Building Bazley's bound for ¹A₁g, ³Eu and ¹Eu in two electrons on five charges 2/3 (centred square, R = 2.5 bohr)

Two electrons move in the continuum around fixed point charges: X(2), X(3), X(4) and X(5) go round a square, at a distance R from X(1) at its centre, where R = 2.5. In atomic units Ĥ = h₁ + h₂ + 1/r₁₂, with h = −∇²/2 − (2/3)/r_X(1) − (2/3)/r_X(2) − (2/3)/r_X(3) − (2/3)/r_X(4) − (2/3)/r_X(5). Energies omit the Coulomb energy among the centres, 4·(4/9)/2.5 + 4·(4/9)/3.536 + 2·(4/9)/5 ≈ 1.392. The point group is D4h, with X(1) at (0, 0, 0) and X(2) at (2.50, 0, 0) and the others placed by symmetry. In each of the sectors ¹A₁g (totally symmetric), ³Eu (transforming like x) and ¹Eu, the levels are E₀ ≤ E₁ ≤ …, with each multiplet counted once. Which configurations carry the lower bound on E₀?

Bounds are rounded outwards (lower ones down, upper ones up). Gaps and percentages come from the printed numbers.

The states of h below −0.268 are counted by the eigenvalues above 1 of its Birman–Schwinger kernel. Expanding that in 1425 Sturmians, with a bound on the rest, shows that eigenvalue number 29 is at most 0.969, so there are only 28: 5×a₁g + 5×eu + 2×b₁g + 3×a₂u + 2×b₂g + 2×eg + b₂u + b₁u. Gaussian orbitals |i⟩ approximate those, and 2×eu + 2×a₁g + b₂g + eg more, marked °, allow for correlation. Bounds on their residuals prove h ≥ Σ eᵢ|i⟩⟨i| − 0.268(1 − P), where P projects on all 37. These are the main ones used below, with their radius about the centre of charge, their mean inverse distance from each kind of centre (which shows where they sit) and their e:

orbital | √⟨r²⟩ | ⟨1/r_X(1)⟩ | ⟨1/r_X(2)⟩ | e
1a₁g | 1.96 | 0.78 | 0.41 | −1.2645
1eu | 2.84 | 0.42 | 0.42 | −0.9389
1b₁g | 3.31 | 0.35 | 0.42 | −0.7340
1a₂u | 3.12 | 0.40 | 0.30 | −0.7273
2a₁g | 3.5 | 0.55 | 0.34 | −0.7007
1b₂g | 4.0 | 0.29 | 0.29 | −0.5599
1eg | 4.3 | 0.28 | 0.25 | −0.5082
3a₁g | 4.4 | 0.27 | 0.25 | −0.5080
2eu | 5.6 | 0.24 | 0.22 | −0.4599
3eu | 5.0 | 0.24 | 0.25 | −0.3890
4a₁g | 6.7 | 0.27 | 0.20 | −0.3864
5eu | 9.3 | 0.15 | 0.14 | −0.2769
7eu° | 5.6 | 0.44 | 0.30 | −0.1005

Without repulsion a configuration has its bare energy, the sum of its e. A state with an electron outside P is only known to lie above −1.2645 − 0.268 = −1.5325, a ceiling on every bound from these orbitals. Bazley's projection restores part of the repulsion: by Cauchy–Schwarz, 1/r₁₂ is at least the operator that is (Q r₁₂ Q)⁻¹ on a set Q of configurations and 0 elsewhere, so that replacement lowers every level. A bound is set either by an eigenvalue of the matrix inside Q or by something left outside. Q starts from the lowest configuration. Each later step adds the lowest one outside if that holds the bound down, and otherwise the one that gains most at that step. The first few give a certificate: with their bare energies D on a diagonal and a rounded matrix M ≥ Q r₁₂ Q, completing squares in D + M⁻¹ − x leaves as many negative ones as there are eigenvalues below x. That is done with the exact M⁻¹ and shown rounded, without terms under 0.0005, and rounding M and x can leave it a little below the table's row for the same configurations. The conclusions use each table's last row, and not these short certificates.

¹A₁g has 7·8/2 (a₁g⊗a₁g) + 7·8/2 (eu⊗eu) + 2·3/2 (b₁g⊗b₁g) + 3·4/2 (a₂u⊗a₂u) + 3·4/2 (b₂g⊗b₂g) + 3·4/2 (eg⊗eg) + 1·2/2 (b₂u⊗b₂u) + 1·2/2 (b₁u⊗b₁u) = 79 configurations. From above, 128 correlated Gaussians give −2.0939, which leaves 0.4351 to recover from bare (1a₁g)².

added to Q | its bare energy | bound set by | E₀ ≥ | recovered
(1a₁g)² | −1.2645 − 1.2645 = −2.5290 | Q's matrix | −2.1335 | 90.9%
1a₁g 2a₁g | −1.2645 − 0.7007 = −1.9652 | Q's matrix | −2.1235 | 93.2%
(1eu)² | −0.9389 − 0.9389 = −1.8778 | Q's matrix | −2.1166 | 94.8%
(1a₂u)² | −0.7273 − 0.7273 = −1.4546 | Q's matrix | −2.1149 | 95.2%
1eu 2eu | −0.9389 − 0.4599 = −1.3988 | Q's matrix | −2.1136 | 95.5%
(2a₁g)² | −0.7007 − 0.7007 = −1.4014 | Q's matrix | −2.1127 | 95.7%
1a₁g 4a₁g | −1.2645 − 0.3864 = −1.6509 | Q's matrix | −2.1119 | 95.9%
all 79 |  | Q's matrix | −2.1033 | 97.8%

For the first three, with x = −2.119:

rows of M | rows of M⁻¹, to four decimals | diagonal of D + M⁻¹ − x
2.54  −0.79  0.64 | 0.4342  0.0826  −0.0587 | 0.0242
−0.79  3.57  −0.82 | 0.0826  0.3114  0.0566 | 0.4652
0.64  −0.82  3.58 | −0.0587  0.0566  0.3028 | 0.5440

The quadratic form is about 0.544(v₃ − 0.108v₁ + 0.104v₂)² + 0.459(v₂ + 0.193v₁)² + 0.0007v₁². Outside Q nothing is below 1a₁g 3a₁g at −1.7725, so E₀ ≥ −2.119, against the table's −2.1166.

³Eu has 7·7 (a₁g⊗eu) + 7·2 (eu⊗b₁g) + 7·3 (eu⊗b₂g) + 3·3 (a₂u⊗eg) + 3·1 (eg⊗b₂u) + 3·1 (eg⊗b₁u) = 99 configurations. From above, 256 correlated Gaussians give −1.9093, which leaves 0.2941 to recover from bare 1a₁g 1eu.

added to Q | its bare energy | bound set by | E₀ ≥ | recovered
1a₁g 1eu | −1.2645 − 0.9389 = −2.2034 | Q's matrix | −1.9293 | 93.2%
1eu 2a₁g | −0.9389 − 0.7007 = −1.6396 | Q's matrix | −1.9228 | 95.4%
1a₁g 2eu | −1.2645 − 0.4599 = −1.7244 | Q's matrix | −1.9208 | 96.1%
1eu 1b₁g | −0.9389 − 0.7340 = −1.6729 | Q's matrix | −1.9194 | 96.6%
1eu 1b₂g | −0.9389 − 0.5599 = −1.4988 | Q's matrix | −1.9185 | 96.9%
1a₁g 7eu° | −1.2645 − 0.1005 = −1.3650 | Q's matrix | −1.9179 | 97.1%
1a₁g 5eu | −1.2645 − 0.2769 = −1.5414 | Q's matrix | −1.9170 | 97.4%
all 99 |  | Q's matrix | −1.9119 | 99.1%

For the first three, with x = −1.923:

rows of M | rows of M⁻¹, to four decimals | diagonal of D + M⁻¹ − x
3.66  −0.82  −0.55 | 0.2883  0.0499  0.0257 | 0.0079
−0.82  4.58  0.31 | 0.0499  0.2278  −0.0078 | 0.5112
−0.55  0.31  5.57 | 0.0257  −0.0078  0.1825 | 0.3811

The quadratic form is about 0.511(v₂ + 0.098v₁ − 0.015v₃)² + 0.381(v₃ + 0.069v₁)² + 0.0012v₁². Outside Q nothing is below 1eu 1b₁g at −1.6729, so E₀ ≥ −1.923, against the table's −1.9208.

¹Eu has 7·7 (a₁g⊗eu) + 7·2 (eu⊗b₁g) + 7·3 (eu⊗b₂g) + 3·3 (a₂u⊗eg) + 3·1 (eg⊗b₂u) + 3·1 (eg⊗b₁u) = 99 configurations. From above, 256 correlated Gaussians give −1.8065, which leaves 0.3969 to recover from bare 1a₁g 1eu.

added to Q | its bare energy | bound set by | E₀ ≥ | recovered
1a₁g 1eu | −1.2645 − 0.9389 = −2.2034 | Q's matrix | −1.8393 | 91.7%
1eu 1b₁g | −0.9389 − 0.7340 = −1.6729 | Q's matrix | −1.8346 | 92.9%
1a₁g 2eu | −1.2645 − 0.4599 = −1.7244 | Q's matrix | −1.8303 | 94.0%
1a₁g 7eu° | −1.2645 − 0.1005 = −1.3650 | Q's matrix | −1.8277 | 94.7%
1a₁g 5eu | −1.2645 − 0.2769 = −1.5414 | Q's matrix | −1.8253 | 95.3%
1eu 1b₂g | −0.9389 − 0.5599 = −1.4988 | Q's matrix | −1.8235 | 95.7%
1a₂u 1eg | −0.7273 − 0.5082 = −1.2355 | Q's matrix | −1.8222 | 96.0%
all 99 |  | Q's matrix | −1.8154 | 97.8%

For the first three, with x = −1.833:

rows of M | rows of M⁻¹, to four decimals | diagonal of D + M⁻¹ − x
2.76  −0.58  −0.70 | 0.3880  0.0642  0.0479 | 0.0176
−0.58  3.43  0.10 | 0.0642  0.3023  0.0027 | 0.4624
−0.70  0.10  5.53 | 0.0479  0.0027  0.1869 | 0.2955

The quadratic form is about 0.462(v₂ + 0.139v₁ + 0.006v₃)² + 0.295(v₃ + 0.161v₁)² + 0.0010v₁². Outside Q nothing is below 1a₁g 3eu at −1.6535, so E₀ ≥ −1.833, against the table's −1.8303.

Taking out of the full Q every configuration with an orbital of one symmetry lowers the bounds by:

orbitals | ¹A₁g | ³Eu | ¹Eu
a₁g | 0.4257 (to bare (1a₁g)²) | 0.2915 (to bare 1a₁g 1eu) | 0.3880 (to bare 1a₁g 1eu)
eu | 0.0121 | 0.2915 (to bare 1a₁g 1eu) | 0.3880 (to bare 1a₁g 1eu)
b₁g | 0.0004 | 0.0023 | 0.0049
b₂g | 0.0003 | 0.0017 | 0.0041
a₂u | 0.0024 | 0.0008 | 0.0025
eg | 0.0005 | 0.0008 | 0.0025
b₂u | under 0.0001 | 0.0001 | 0.0001
b₁u | under 0.0001 | 0.0001 | 0.0001

The full bounds took 32 s. In the vector that attains each (uncertified), the slack comes from the projected repulsion and from replacing h by e. Those two parts reach from the unrounded bound up to that vector's own true energy, and so need not add up to the gap to the Gaussians' upper bound. That gap is also given relative to the ionization energy (the ion's ground energy, from a separate trial function, less this level's upper bound: −1.264 + 2.093 = 0.829 for ¹A₁g, −1.264 + 1.909 = 0.645 for ³Eu, −1.264 + 1.806 = 0.542 for ¹Eu).

sector | leading weights | true − projected repulsion | ⟨h₁ + h₂⟩ − bare | gap
¹A₁g | (1a₁g)² 0.917, 1a₁g 2a₁g 0.051, (1eu)² 0.024 | 0.3868 − 0.3740 = 0.0128 | 0.0007 | 0.0094 (1.1%)
³Eu | 1a₁g 1eu 0.971, 1eu 2a₁g 0.012, 1a₁g 2eu 0.0079 | 0.2776 − 0.2751 = 0.0025 | 0.0006 | 0.0026 (0.40%)
¹Eu | 1a₁g 1eu 0.921, 1a₁g 2eu 0.041, 1eu 1b₁g 0.021 | 0.3573 − 0.3448 = 0.0125 | 0.0010 | 0.0089 (1.6%)